A Delsarte–Yudin test of the axes through a Reed–Solomon code of length 10 and dimension 2 over GF(9) as a ground state of 1/r² on ℝP⁷⁹

N = 81 undirected axes in ℝ⁸⁰ act as classical particles. Two at an angle θ have the distance r = sin θ. The energy E sums 1/r² over all 3240 pairs, and E₀ is its minimum. The candidate is the axes through the values of all polynomials of degree below 2 over GF(9) at 9 fixed points, followed by the coefficient of degree 1, with each symbol replaced by a vertex of a regular simplex in ℝ⁸ centred at 0 and the whole vector normalized.

Bounds are rounded outwards (lower ones down, upper ones up).

Words that differ in w places have the inner product 1 − (9/80)w. Any 2 symbols determine a word, so inclusion–exclusion counts its partners as 80 at w = 9. For axes these inner products are squared.

With t = cos²θ, a pair has f(t) = 1/(1 − t). The zonal polynomials of ℝP⁷⁹ are P₁ = (80t − 1)/79, P₂ = (2296t² − 164t + 1)/2133, P₃ = (211904t³ − 36120t² + 1260t − 5)/177039, … Decimals are calculated from unrounded values, and then rounded.
t | partners n | f | P₁ | P₂ | P₃
1/6400 | 80 | 6400/6399 | −1/80 | 2339/5120000 | −2.7135×10⁻⁵
So E/N = ½ Σ n f = 256000/6399. The candidate's structure factors S_k = 1 + Σ n P_k are S₁ = 0, S₂ = 66339/64000, S₃ = 0.99783, so it's a 1-design. Any configuration's S_k are sums of squares, and for h = Σ c_k P_k,
2E/N = 81c₀ − h(1) + Σ n (f − h) + Σ_(k≥1) c_k S_k.
A bound needs h ≤ f and c₁, c₂, … ≥ 0.

Equality needs h to touch f at the candidate's value of t, tangentially. That takes degree 1, which the design's strength covers. At t = 1/6400, f = 6400/6399 and f′ = 1.00031257, so the tangent is h = 524800/518319 + (512000/518319) P₁. The slack f − h = (40960000/40947201)(t − 1/6400)²/(1 − t) is nonnegative on [0, 1).

Hence E₀/N ≥ (81c₀ − h(1))/2 = (81 × 524800/518319 − 12800/6399)/2. Both slack sums vanish exactly on the candidate, so it is a ground state, and 40.006250 ≤ E₀/N ≤ 40.006251. Newton's products have no negative coefficient on P₁, P₂, …, so the proof works for every f with nonnegative derivatives: the candidate is universally optimal in Cohn and Kumar's sense.